The band edge of a layered potential

(a) A particle on the line has H = −d²/dx² + V (ħ²/2m = 1). V is periodic, and each period has layers of widths w = (1, 1/2, 1/2, 1/2, 1/4) and heights h = (0, 2, 3, 2, 3). Enclose the bottom E₀ of the spectrum.
(b) As in (a), with h = (0, 6, 3, 2, 3).
(c) As in (a), with h = (0, 10, 3, 2, 3).

Bounds are rounded outwards (lower ones down, upper ones up), the free gap is rounded down, and the rank-one test's sum is rounded up. Percentages come from the rounded numbers as printed.

(a) The bottom belongs to a periodic function, and H ≥ V + W′ − W² for any W. The mean of V is μ = (1 + 3/2 + 1 + 3/4)/(11/4) = 17/11, an upper bound. With W′ = μ − V, W passes the interfaces at 0, 17/11, 29/22, 13/22, 4/11, 0 plus a constant, so centring it gives E₀ ≥ 17/11 − (17/22)² = 459/484 > 0.9483.

On one period −d²/dx² ≥ Δ(1 − |1⟩⟨1|), with Δ ≤ 4π²/(Σw)², the free gap, and |1⟩ the normalized constant. By Cauchy–Schwarz, H ≥ E if E < Δ and Σw/(h + Δ − E) ≤ Σw/Δ. Here 64π²/121 > 26/5 = Δ, and E = 31/25 passes the rank-one test: 25/99 + 25/298 + 25/348 + 25/298 + 25/696 ≤ 0.52807 ≤ 55/104. So E₀ ≥ 31/25 = 1.24.

For an upper bound let g be periodic with mean zero and g″ = V − μ, so that ∫Vg = −∫g′². At depth t in each layer, the first-order correction is
  g = 7/88 + 9t/11 − 17t²/22: ∫g′² = 73/363, ∫g² = 6607/116160
  g = 1/8 − 8t/11 + 5t²/22: ∫g′² = 553/2904, ∫g² = 9/1936
  g = −2/11 − t/2 + 8t²/11: ∫g′² = 91/2904, ∫g² = 1777/58080
  g = −1/4 + 5t/22 + 5t²/22: ∫g′² = 175/2904, ∫g² = 127/7744
  g = −7/88 + 5t/11 + 8t²/11: ∫g′² = 151/1452, ∫g² = 23/42240
In all ∫g′² = 155/264, ∫g² = 4607/42240 and ∫(V − μ)g² = −1919/58080. So 1 + g gives E₀ ≤ 17/11 + (−155/264 − 1919/58080)/(11/4 + 4607/42240) < 1.3286.

So 1.2400 ≤ E₀ ≤ 1.3286, a gap of 41% of the depth below V's mean (0.218). Numerically (uncertified) E₀ ≈ 1.32749. On the same scale the lower bounds 0.9483 and 1.2400 miss it by 174% and 40%, and the upper bounds 1.5455 and 1.3286 by 100% and 0.51%.

(b) The mean of V is μ = (3 + 3/2 + 1 + 3/4)/(11/4) = 25/11, an upper bound. With W′ = μ − V, W passes the interfaces at 0, 25/11, 9/22, 1/22, 2/11, 0 plus a constant, so centring it gives E₀ ≥ 25/11 − (25/22)² = 475/484 > 0.981.

Here 64π²/121 > 26/5 = Δ, and E = 31/20 passes the rank-one test: 20/73 + 10/193 + 10/133 + 10/113 + 5/133 ≤ 0.5271 ≤ 55/104. So E₀ ≥ 31/20 = 1.55.

At depth t in each layer, the first-order correction is
  g = 13/44 + 8t/11 − 25t²/22: ∫g′² = 217/363, ∫g² = 193/1936
  g = −5/44 − 17t/11 + 41t²/22: ∫g′² = 967/2904, ∫g² = 4951/77440
  g = −37/88 + 7t/22 + 4t²/11: ∫g′² = 379/2904, ∫g² = 3939/77440
  g = −15/88 + 15t/22 − 3t²/22: ∫g′² = 183/968, ∫g² = 309/77440
  g = 3/22 + 6t/11 + 4t²/11: ∫g′² = 37/363, ∫g² = 57/4840
In all ∫g′² = 119/88, ∫g² = 1621/7040 and ∫(V − μ)g² = 34/605. So 1 + g gives E₀ ≤ 25/11 + (−119/88 + 34/605)/(11/4 + 1621/7040) < 1.838.

So 1.550 ≤ E₀ ≤ 1.838, a gap of 63% of the depth below V's mean (0.456). Numerically (uncertified) E₀ ≈ 1.8169. On the same scale the lower bounds 0.981 and 1.550 miss it by 183% and 59%, and the upper bounds 2.273 and 1.838 by 100% and 4.6%.

(c) The mean of V is μ = (5 + 3/2 + 1 + 3/4)/(11/4) = 3, an upper bound. With W′ = μ − V, W passes the interfaces at 0, 3, −1/2, −1/2, 0, 0 plus a constant, so centring it gives E₀ ≥ 3 − (7/4)² = −1/16 > −0.063, no better than min V.

Here 64π²/121 > 26/5 = Δ, and E = 5/3 passes the rank-one test: 15/53 + 15/406 + 15/196 + 15/166 + 15/392 ≤ 0.5252 ≤ 55/104. So E₀ ≥ 5/3 > 1.666.

At depth t in each layer, the first-order correction is
  g = 45/88 + 7t/11 − 3t²/2: ∫g′² = 181/121, ∫g² = 21287/116160
  g = −31/88 − 26t/11 + 7t²/2: ∫g′² = 2029/2904, ∫g² = 2113/9680
  g = 25t/22 − 29/44: ∫g′² = 625/968, ∫g² = 973/11616
  g = −1/11 + 25t/22 − t²/2: ∫g′² = 1171/2904, ∫g² = 763/38720
  g = 31/88 + 7t/11: ∫g′² = 49/484, ∫g² = 4381/92928
In all ∫g′² = 883/264, ∫g² = 23323/42240 and ∫(V − μ)g² = 1687/1760. So 1 + (2/3)g gives E₀ ≤ 3 + (−883/297 + 1687/3960)/(11/4 + 23323/95040) < 2.150.

So 1.666 ≤ E₀ ≤ 2.150, a gap of 54% of the depth below V's mean (0.898). Numerically (uncertified) E₀ ≈ 2.1024. On the same scale the lower bounds −0.063 and 1.666 miss it by 241% and 49%, and the upper bounds 3.000 and 2.150 by 100% and 5.3%.